Lowest level of a polyomino of 13 squares with free and repulsive walls

· A · B ·
C D E F G
H I J · ·
K L M · ·

In the union of these 13 unit squares, a particle has the energy ∫|∇ψ|² + ∮αψ², so that ∂ψ/∂n + αψ = 0 on the boundary. Here α = 0.5 along the left of A; and α = 0 (free, or Neumann) on every other wall. Bound the lowest eigenvalue λ, in the continuum. How does λ respond to a change of one wall?

Bounds are rounded outwards (lower ones down, upper ones up). Gaps come from the printed bounds.

A constant ψ gives λ ≤ (0.5×1)/13 = 1/26. Along a straight run of squares, the energy per unit probability is at least the lowest level of an interval with the same length and end coefficients.

direction | runs | length | α at the ends | level ≥
along x | A | 1 | 0, 0.5 | 0.4267
along x | B | 1 | 0, 0 | 0
along x | CDEFG | 5 | 0, 0 | 0
along x | HIJ, KLM | 3 | 0, 0 | 0
along y | ADIL | 4 | 0, 0 | 0
along y | BF | 2 | 0, 0 | 0
along y | CHK, EJM | 3 | 0, 0 | 0
along y | G | 1 | 0, 0 | 0

No square's two runs are cheaper than B's, so slicing gives only λ ≥ 0.

From above, try a piecewise bilinear ψ with these corner values:

 ·  8 11 15 15  ·
13 11 12 14 15 15
13 13 13 14 15 15
14 14 14 14  ·  ·
14 14 14 14  ·  ·

Summed over A to M, ∫|∇ψ|² = (52 + 4 + 16 + 16 + 16 + 6 + 0 + 6 + 6 + 4 + 0 + 0 + 0)/6 = 21 and ∫ψ² = (3994 + 7834 + 5632 + 5410 + 6328 + 7572 + 8100 + 6564 + 6564 + 6808 + 7056 + 7056 + 7056)/36 = 14329/6. The integral of ψ² is 91 where α = 0.5. So λ ≤ 57/2047 ≤ 0.02785.

Hersch's method gives each shared edge its own number p, and adds p∫ψ² over that edge to the energy on one side and −p∫ψ² on the other, which changes nothing in total. Each square then separates into intervals with these Robin coefficients at their ends (α at walls), and λ is at least the lowest square's level. The table gives each interval's two coefficients and its ground state, with rounded constants and coordinates measured within the square, and adds up the exact levels, each rounded down.

square | x ends: ground state | y ends: ground state | level ≥
A | (0.5, 0): cos(0.653(1−x)) | (−0.357, 0): cosh(0.635(1−y)) | 0.4267 − 0.4039 = 0.0228
B | (0, 0): 1 | (0.024, 0): cos(0.154(1−y)) | 0.0238
C | (0, 0.092): cos(0.299x) | (−0.064, 0): cosh(0.256(1−y)) | 0.0892 − 0.0654 = 0.0238
D | (−0.092, −0.133): cosh(0.479x − 0.19) | (−0.058, 0.357): cos(0.503y + 0.11) | −0.2298 + 0.2526 = 0.0228
E | (0.133, −0.074): cos(0.220x − 0.54) | (−0.025, 0): cosh(0.159(1−y)) | 0.0482 − 0.0253 = 0.0229
F | (0.074, −0.024): cos(0.218x − 0.33) | (0, −0.024): cosh(0.156y) | 0.0474 − 0.0242 = 0.0232
G | (0.024, 0): cos(0.154(1−x)) | (0, 0): 1 | 0.0238
H | (0, −0.009): cosh(0.0950x) | (−0.029, 0.064): cos(0.181y + 0.16) | −0.0091 + 0.0327 = 0.0236
I | (0.009, −0.018): cosh(0.0959x + 0.094) | (−0.024, 0.058): cos(0.180y + 0.13) | −0.0092 + 0.0322 = 0.0230
J | (0.018, 0): cos(0.134(1−x)) | (−0.019, 0.025): cos(0.0743y + 0.25) | 0.0178 + 0.0055 = 0.0233
K | (0, −0.005): cosh(0.0708x) | (0, 0.029): cos(0.169y) | −0.0051 + 0.0287 = 0.0236
L | (0.005, −0.005): exp(0.005x) | (0, 0.024): cos(0.154y) | −0.0001 + 0.0238 = 0.0237
M | (0.005, 0): cos(0.0707(1−x)) | (0, 0.019): cos(0.137y) | 0.0049 + 0.0188 = 0.0237

Hence λ ≥ 0.0228, set by A and D. Subdividing tightens this. Each row below uses the optimal p on its grid for the lower bound, and Rayleigh–Ritz with piecewise biquadratic functions for the upper one. Graded parts grow as 1:3:5:… from both ends.

parts per side | numbers p | functions | lower | upper | gap/upper | time
1 | 16 | 73 | 0.0235 | 0.0252 | 6.7% | 10 ms
2 equal | 84 | 249 | 0.02417 | 0.02500 | 3.3% | 30 ms
4 graded | 376 | 913 | 0.02463 | 0.02487 | 0.97% | 50 ms
8 graded | 1584 | 3489 | 0.024781 | 0.024842 | 0.25% | 0.2 s
16 graded | 6496 | 13633 | 0.024821 | 0.024838 | 0.068% | 0.9 s

With a single wall changed, the same two methods give these enclosures of λ, for six of the 14 walls.

wall | α | lower | upper
top of G | 0 → ∞ | 0.0789 | 0.0801
top of A | 0 → ∞ | 0.05502 | 0.05512
right of JM | 0 → ∞ | 0.2033 | 0.2101
top of E | 0 → ∞ | 0.1602 | 0.1642
right of G | 0 → ∞ | 0.06599 | 0.06608
top of B | 0 → ∞ | 0.07015 | 0.07025